Casimir bounds for Fe₁₃Cu₂ as a 15-site fragment of the simple cubic lattice

Sites 1, 3…13, 15 are Fe³⁺ (s = 5/2); sites 2, 14 are Cu²⁺ (s = 1/2). H = Σ J Sᵢ·Sⱼ over 24 bonds (model values, cm⁻¹):
J = 40 on 1–2, 2–4, 2–6, 3–8, 5–8, 7–8, 8–9, 8–11, 8–13, 10–14, 12–14, 14–15
J = 30 on 1–3, 1–5, 3–4, 4–9, 5–6, 6–9, 7–10, 7–12, 10–11, 11–15, 12–13, 13–15
Bound E₀, the lowest of its 5.2×10¹⁰ energies, by splitting H into solvable pieces.

Bounds, including those in the coupled state's steps, are rounded outwards (lower ones down, upper ones up). Gaps, the slack and its shares come from the printed numbers.

If H is a sum of pieces, E₀ is at least the sum of their lowest eigenvalues. S(A) sums the spins on the sites A, so S(A)² = Σ s(s+1) + 2Σ Sᵢ·Sⱼ. Two such spins of sizes a and b, coupled to c (written a ⊗ b → c), have S(A)·S(B) = [c(c+1) − a(a+1) − b(b+1)]/2. Images are under the 72 symmetries generated by (10 12)(11 13), (7 11)(12 15), (3 5)(4 6), (1 4)(5 9) and (1 10)(2 14)(3 7)(4 12)(5 11)(6 15)(9 13).

Minimizing each bond, E₀ ≥ −6×40×(1/2)×(5/2 + 1) − 12×30×(5/2)×(5/2 + 1) − 6×40×(5/2)×(5/2 + 1) = −5670. That would need S₈·S(3,5,7,9,11,13) = −6×8.75 = −52.5, below its minimum −40.

A star is a site with some of its neighbours. A linear program shares the couplings among stars:
  10 S₈·S(3,5,7,9,11,13) ≥ −10×(5/2)×(15 + 1) = −400
  40 S₂·S(1,4,6) ≥ −40×(1/2)×(15/2 + 1) = −170; likewise S₁₄·S(10,12,15)
  30 S₃·S(1,4,8) ≥ −30×(5/2)×(15/2 + 1) = −637.5 [6 images]
Pairs in several pieces get their full J: 30 + 10 = 40 on 3–8 (and pairs equivalent by symmetry). So E₀ ≥ −400 − 2×170 − 6×637.5 = −4565. Bicliques such as S(1,4)·S(2,3) gain nothing.

Any state's mean energy bounds E₀ from above. A collinear state with 2, 3, 5, 7, 9, 11, 13, 14 down satisfies every bond and gives −6×250 − 12×187.5 − 6×50 = −4050. In a coupled state Sᵢ acts as gᵢS(A) (projection theorem), with g = 1 at first. Joining A to B adds the energy K times the product S(A)·S(B), where K = Σ J gᵢgⱼ over the bonds between them:
  Align S(1,4,6) to 15/2: g = 1/3.
  Align S(3,5,7,9,11,13) to 15: g = 1/6.
  Align S(10,12,15) to 15/2: g = 1/3.
  S(1,4,6) with S₂, 15/2 ⊗ 1/2 → 7: product (56 − 63.75 − 0.75)/2 = −4.25, K = 3×40×(1/3) = 40, energy −170; g scales by (63.75 − 4.25)/56 = 17/16 and −1/16.
  S(1,2,4,6) with S₈, 7 ⊗ 5/2 → 19/2: product (99.75 − 56 − 8.75)/2 = 17.5, K = 0, energy 0; g scales by (56 + 17.5)/99.75 = 14/19 and 5/19.
  S(10,12,15) with S₁₄, 15/2 ⊗ 1/2 → 7: product (56 − 63.75 − 0.75)/2 = −4.25, K = 3×40×(1/3) = 40, energy −170; g scales by (63.75 − 4.25)/56 = 17/16 and −1/16.
  S(1,2,4,6,8) with S(10,12,14,15), 19/2 ⊗ 7 → 33/2: product (288.75 − 99.75 − 56)/2 = 66.5, K = 0, energy 0; g scales by (99.75 + 66.5)/288.75 = 19/33 and 14/33.
  S(1,2,4,6,8,10,12,14,15) with S(3,5,7,9,11,13), 33/2 ⊗ 15 → 3/2: product (3.75 − 288.75 − 240)/2 = −262.5, K = 12×30×(119/792)×(1/6) + 6×40×(5/33)×(1/6) = 995/66, energy < −3957.3.
So E₀ ≤ −2×170 − 3957.3 = −4297.3, with S = 3/2.

method | certified E₀ | relative gap to −4436.3
24 bonds | ≥ −5670.0 | 28%
+ 113 stars | ≥ −4565.0 | 2.9%
+ 12 bicliques | ≥ −4565.0 | 2.9%
+ mixtures of S(A)², S(B)², S(A)·S(B) on pairs, ≤ 6 connected sites, stars or bicliques (0.1 s) | ≥ −4565.0 | 2.9%
SDP, ⟨O†O⟩ ≥ 0 for O linear in the spins (15 moments, <0.1 s) | ≥ −5864.9 | 32%
SDP, O quadratic (314 moments, 0.4 s) | ≥ −4442.1 | 0.13%
collinear | ≤ −4050.0 | 8.7%
coupled | ≤ −4297.3 | 3.1%
matrix-product state (80 multiplets kept, S = 3/2, 4 s) | ≤ −4436.3 | 0

Uncertified ⟨Sᵢ·Sⱼ⟩, averaged over images, in the matrix-product state (coupled state in brackets): −1.40 (−1.42) on 1–2, −7.06 (−6.57) on 1–3, −6.49 (−6.63) on 3–8. The last split's slack, −4436.3 + 4565 = 128.7, divides among its pieces by how far their means in that state (from unrounded correlations) exceed their minima:
piece | mean | minimum | share with images
30 S₃·S(1,4,8) | −618.5 | −637.5 | 89%
10 S₈·S(3,5,7,9,11,13) | −389.4 | −400 | 8%
40 S₂·S(1,4,6) | −168.0 | −170 | 3%